Relaxation rate of a facilitated spin chain with a softened constraint

In equilibrium the sites of an infinite chain independently hold 0 or 1, with probabilities 1/4 and 3/4. Site i is redrawn at rate 1 if at least one of the sets {i − 1, i + 2, i + 3} and {i + 1, i + 2, i + 3} holds only 1's, and at rate 1/20 otherwise. Bound the generator's gap Δ.

All bounds are rounded outwards (lower ones down, upper ones up). The percentage width comes from the printed bounds, as does the percentage after “at least”, which is rounded down.

Minus the generator is H = Σhᵢ, where hᵢ = g(1 − average over site i), and the rate g depends on the context, which is written with a dot for that site. Comparison with independent sites gives Δ ≥ 1/20.

On 2 free sites (in parentheses) between fixed ones, the nonzero blocks of H are
0(00,01,10,11)000 (and 9 more with this spectrum): [[6,−3,−3,0], [−1,4,0,−3], [−1,0,4,−3], [0,−1,−1,2]]/80, eigenvalues 0, 1/20 (×2), 1/10
0(00,01,10,11)011 (and 2 more with this spectrum): [[6,−3,−3,0], [−1,4,0,−3], [−1,0,61,−60], [0,−1,−20,21]]/80, characteristic polynomial x(20x − 1)(1600x² − 1760x + 141), eigenvalues 0, 1/20, (22 − 7√7)/40, (22 + 7√7)/40
0(00,01,10,11)111: [[63,−60,−3,0], [−20,80,0,−60], [−1,0,61,−60], [0,−20,−20,40]]/80, characteristic polynomial x(x − 1)(80x² − 164x + 65), eigenvalues 0, (41 − √381)/40, 1, (41 + √381)/40
1(00,01,10,11)110: [[63,−3,−60,0], [−1,61,0,−60], [−20,0,23,−3], [0,−20,−1,21]]/80, eigenvalues 0, 1/20, 1, 21/20
1(00,01,10,11)111: [[6,−3,−3,0], [−1,4,0,−3], [−1,0,4,−3], [0,−1,−1,2]]/4, eigenvalues 0, 1 (×2), 2

On 3 free sites, the slowest blocks of H are
0(000,001,010,011,100,101,110,111)000 (and 5 more with this spectrum): [[9,−3,−3,0,−3,0,0,0], [−1,7,0,−3,0,−3,0,0], [−1,0,7,−3,0,0,−3,0], [0,−1,−1,5,0,0,0,−3], [−1,0,0,0,7,−3,−3,0], [0,−1,0,0,−1,5,0,−3], [0,0,−1,0,−1,0,5,−3], [0,0,0,−1,0,−1,−1,3]]/80, eigenvalues 0, 1/20 (×3), 1/10 (×3), 3/20
0(000,001,010,011,100,101,110,111)011 (and 3 more with this spectrum): [[9,−3,−3,0,−3,0,0,0], [−1,7,0,−3,0,−3,0,0], [−1,0,64,−60,0,0,−3,0], [0,−1,−20,24,0,0,0,−3], [−1,0,0,0,7,−3,−3,0], [0,−1,0,0,−1,5,0,−3], [0,0,−1,0,−1,0,62,−60], [0,0,0,−1,0,−1,−20,22]]/80, characteristic polynomial x(20x − 1)²(10x − 1)(1600x² − 1760x + 141)(1600x² − 1920x + 233), eigenvalues 0, 1/20 (×2), (22 − 7√7)/40, 1/10, (24 − 7√7)/40, …

Upper bounds. A test function Σₓe^(ikx)uₓ gives Δ ≤ f/S, its Dirichlet form over its variance, per site. Below, [w] is 1 where the string w occurs and 0 elsewhere. For u = [000] at k = 0, f sums probability × rate × |change|² over one direction of each move that contributes: 00(1→0)00 3/1024 × 1/80 × 9; 00(1→0)01 9/1024 × 1/80 × 4; 00(1→0)10 9/1024 × 1/80 × 1; 00(1→0)110 27/4096 × 1/80 × 1; 00(1→0)111 81/4096 × 1/4 × 1; 10(1→0)00 9/1024 × 1/80 × 4; 10(1→0)01 27/1024 × 1/80 × 1; 1(1→0)00 9/256 × 1/80 × 1. S is the Fourier sum of the covariances at all distances, and both come from unrounded values. The best few distinct bounds from each length of string, with k the best multiple of π/2 or π/3 for each u:
u | mean | covariance at distance 0, 1, … | k | S | f | Δ ≤
[0] | 1/4 | 3/16 | 0 | 3/16 | 0.1033 | 0.551
[00] | 1/16 | 15/256, 3/256 | 0 | 21/256 | 0.0434 | 0.530
[11] | 9/16 | 63/256, 27/256 | 0 | 117/256 | 0.2876 | 0.630
[000] | 1/64 | 63/4096, 15/4096, 3/4096 | 0 | 99/4096 | 2331/327680 | 259/880
[010] | 3/64 | 183/4096, −9/4096, 27/4096 | π | 255/4096 | 0.02355 | 0.379
[0000] | 1/256 | 255/65536, 63/65536, 15/65536, 3/65536 | 0 | 417/65536 | 0.00202 | 0.318
[00000] | 1/1024 | 0.000976, 0.000243, 0.0000601, 0.0000143, … | 0 | 0.001616 | 0.0005662 | 0.351
[000000] | 1/4096 | 0.000244, 0.0000610, 0.0000152, 3.76×10⁻⁶, … | 0 | 0.000406 | 0.000157 | 0.387
Optimizing u on 2, 3, 7, 9 sites (2, 4, 64, 256 parameters, 0.6 s) gives Δ ≤ 0.501, 0.277, 0.201, 0.190 at k = 0.

Lower bounds. Let εₘ be the least nonzero level of m consecutive terms with the worst fixed boundary. Terms more than 3 apart commute, so their products are ≥ 0, and ‖h‖ ≤ 1. Squaring the block and adding its translates, as Knabe did, then gives Δ ≥ (mεₘ − 3²)/(m − 3), which no length below makes positive. More flexibly, a semidefinite program makes Σᵢⱼhᵢhⱼ/(m − |i − j|) − γΣhᵢ/m + Y⊗1 − 1⊗Y ≥ 0 on the block, where Y acts on the excited states of m − 1 terms, within each class of strings that they connect. Over all translates Y cancels and only distant products are missing, so H² ≥ γH and Δ ≥ γ.
m | largest matrix | εₘ ≥ | that boundary | unknowns in Y | γ | seconds
4 | 16 | 1/20 | 0…000 | 448 | fails (≈ −0.070) | 0.1
5 | 32 | 1/20 | 0…000 | 1920 | fails (≈ −0.011) | 3
6 | 64 | 1/20 | 0…000 | 7936 | 0.0911 | 83
7 | 128 | 0.049999 | 0…000 | – | not run | 0.1
8 | 256 | 0.049999 | 0…000 | – | not run | 0.5

What mattered at m = 6. Each version of that inequality is limited by a worst block state (uncertified), whose products at distance 0, 1, … add up to about the best γ, in units of its energy. With Y = 0 it has 53, 10, 16, 14, 4, 3% of its energy on successive terms, whereas Y forces equal shares.
version | % of its energy in the leading contexts | products by distance | γ
Y = 0 | 0·111: 41, 1·111: 31, 0·101: 6, 1·011: 5, the rest: 17 | 0.783, −0.113, −0.324, −0.468, 0.024, 0.036 | none
no products beyond distance 3 | 1·111: 44, 1·101: 11, 0·111: 9, 1·011: 9, the rest: 27 | 0.634, 0.017, −0.321, −0.349 | none
full | 1·111: 33, 1·110: 13, 0·111: 10, 1·011: 9, the rest: 35 | 0.5454, −0.0055, −0.1751, −0.3139, 0.0090, 0.0313 | 0.0911

So 0.0911 ≤ Δ ≤ 0.190, a width of 52% of the upper bound. The level ε₈ ≤ 0.050001, with ≈0, ≈0, ≈0, ≈0, ≈0, 25.0, 37.5, 37.5% of its energy on successive terms (averaged over its degenerate states), lies at least 45% below Δ: the ends put it inside the bulk gap.